Lehmann's bounds on three ¹Σ⁺ levels of BeLi⁵⁺ at R = 0.25 bohr

Two electrons move in the continuum around fixed nuclei: Be and Li are a distance R apart, where R = 0.25. In atomic units Ĥ = h₁ + h₂ + 1/r₁₂, with h = −∇²/2 − 4/r_Be − 3/r_Li. Energies omit the nuclear repulsion, 12/0.25 = 48. The point group is C∞v, of whose rotations about the z axis only multiples of 45° are used to sort the states. In the sector ¹Σ⁺ (totally symmetric), the levels are E₀ ≤ E₁ ≤ …, with each multiplet counted once. Enclose the lowest few together.

Energy bounds are rounded outwards (lower ones and ρ down, upper ones up), and certified gaps are rounded up. Heights above E₀ and their percentages come from the printed bounds.

The states of h below −1.28 are counted by the eigenvalues above 1 of its Birman–Schwinger kernel. Expanding that in 1300 Sturmians, with a bound on the rest, shows that eigenvalue number 31 is at most 0.894, so there are only 30: 10×σ + 6×π + 3×δ + φ. Gaussian orbitals |i⟩ approximate those, and 5×σ + 3×π + δ more allow for correlation. Bounds on their residuals prove h ≥ Σ eᵢ|i⟩⟨i| − 1.28(1 − P), where P projects on all 43. These are the main ones used below, with their radius about the centre of charge, their mean inverse distance from each kind of centre (which shows where they sit) and their e:

orbital | √⟨r²⟩ | ⟨1/r_Be⟩ | ⟨1/r_Li⟩ | e
1σ | 0.319 | 4.77 | 4.27 | −18.680
2σ | 0.709 | 2.05 | 2.12 | −6.729
3σ | 1.06 | 1.43 | 1.36 | −5.320
4σ | 1.8 | 0.86 | 0.87 | −2.887
5σ | 1.6 | 0.79 | 0.79 | −2.750
6σ | 2.3 | 0.68 | 0.66 | −2.476
7σ | 3.4 | 0.47 | 0.48 | −1.599

Without repulsion a configuration has its bare energy, the sum of its e. A state with an electron outside P is only known to lie above −18.680 − 1.28 = −19.960, a ceiling on every bound from these orbitals. Bazley's projection restores part of the repulsion: by Cauchy–Schwarz, 1/r₁₂ is at least the operator that is (Q r₁₂ Q)⁻¹ on a set Q of configurations and 0 elsewhere, so that replacement lowers every level.

Alone in Q, a configuration is lifted by 1/⟨r₁₂⟩, which is less than its true ⟨1/r₁₂⟩, while the others stay at their bare energies. The lowest few are:

sector | configuration | bare | ⟨r₁₂⟩ | bare + 1/⟨r₁₂⟩ | ⟨1/r₁₂⟩
¹Σ⁺ | (1σ)² | −18.680 − 18.680 = −37.360 | 0.4059 | −34.90 | 3.29
¹Σ⁺ | 1σ 2σ | −18.680 − 6.729 = −25.409 | 0.6574 | −23.89 | 2.11
¹Σ⁺ | 1σ 3σ | −18.680 − 5.320 = −24.000 | 1.021 | −23.02 | 1.37
¹Σ⁺ | 1σ 4σ | −18.680 − 2.887 = −21.567 | 1.702 | −20.98 | 0.853
¹Σ⁺ | 1σ 5σ | −18.680 − 2.750 = −21.430 | 1.507 | −20.77 | 0.794
¹Σ⁺ | 1σ 6σ | −18.680 − 2.476 = −21.156 | 2.139 | −20.69 | 0.657
¹Σ⁺ | 1σ 7σ | −18.680 − 1.599 = −20.279 | 3.160 | −19.96 | 0.466

That projection supplies a ρ ≤ Eₙ. Take the lowest n Ritz functions ψ of K correlated Gaussians, with upper bounds λ and residuals r = (Ĥ − λ)ψ. If their matrix of (Ĥ − x)(Ĥ − ρ) has k negative eigenvalues, then at least k levels lie between x and ρ, so Eₙ₋ₖ > x. That is Lehmann's bound. Even with half its kinetic energy, h is certified to stay above −30. So with T the electrons' kinetic energy and any s > 0, Ĥ + c ≥ (T + s)/2 for c = 60 + s/2. Dividing the product by Ĥ + c gives a weighted bound, in which (ρ + c)μ takes the place of ‖r‖² when x is near λ, for a certified μ ≥ 2⟨r|(T + s)⁻¹|r⟩. For comparison, "one by one" estimates the gap from applying that to single functions from the top down, each taking as its ρ the better of the result for the level above and Bazley's bound on it.

¹Σ⁺ has 15·16/2 (σ⊗σ) + 9·10/2 (π⊗π) + 4·5/2 (δ⊗δ) + 1·2/2 (φ⊗φ) = 176 configurations. With Q made from the lowest orbitals:

orbitals | size of Q | E₀ ≥ | E₁ ≥ | E₂ ≥ | E₃ ≥
1 | 1 | −34.897 | −25.409 | −24.000 | −21.567
2 | 3 | −34.880 | −24.000 | −23.887 | −21.567
4 | 4 | −34.867 | −24.000 | −23.887 | −21.567
5 | 7 | −34.803 | −23.887 | −22.965 | −21.567
7 | 16 | −34.797 | −23.822 | −22.965 | −21.156
13 | 22 | −34.792 | −23.818 | −22.964 | −21.156
18 | 47 | −34.773 | −23.798 | −22.924 | −20.902
30 | 83 | −34.764 | −23.797 | −22.912 | −20.901
36 | 117 | −34.680 | −23.715 | −22.849 | −20.845
43 | 176 | −34.370 | −23.569 | −22.755 | −20.802

Take n = 3, ρ = −20.802, s = 20 and c = 70. In brackets is each Ritz value's gap to its weighted lower bound, with both rounded outwards:

K | λ₀ | λ₁ | λ₂ | seconds
12 | −33.952 (2.622) | −23.177 (11.951) | −22.397 (9.431) | 0.3
24 | −34.145 (0.357) | −23.392 (3.539) | −22.663 (2.313) | 0.6
48 | −34.179 (0.057) | −23.476 (0.460) | −22.708 (0.316) | 1.3
96 | −34.1853 (0.0051) | −23.486 (0.038) | −22.713 (0.035) | 3.5
192 | −34.18580 (0.00036) | −23.4870 (0.0039) | −22.7141 (0.0027) | 12
384 | −34.185837 (0.000035) | −23.48715 (0.00048) | −22.71417 (0.00036) | 58

At K = 384, the certified gaps compare with the estimates from the matrix's diagonal alone:

level | ‖r‖²/(ρ − λ) | unweighted gap | μ(ρ + c)/(ρ − λ) | weighted gap | one by one
E₀ | 2.81/13.383837 ≈ 0.21 | 0.22 | 9.28×10⁻⁶·49.198/13.383837 ≈ 3.4×10⁻⁵ | 0.000035 | 4.0×10⁻⁵
E₁ | 2.24/2.68515 ≈ 0.83 | 0.84 | 2.57×10⁻⁵·49.198/2.68515 ≈ 0.00047 | 0.00048 | 0.0016
E₂ | 2.43/1.91217 ≈ 1.3 | 1.3 | 1.36×10⁻⁵·49.198/1.91217 ≈ 0.00035 | 0.00036 | 0.00035

level | leading configurations (uncertified) | best enclosure | height above E₀
E₀ | (1σ)² 99% | [−34.185872, −34.185837] | —
E₁ | 1σ 2σ 96% | [−23.48763, −23.48715] | [10.698207, 10.698722] (±0.0024%)
E₂ | 1σ 3σ 96% | [−22.71453, −22.71417] | [11.471307, 11.471702] (±0.0017%)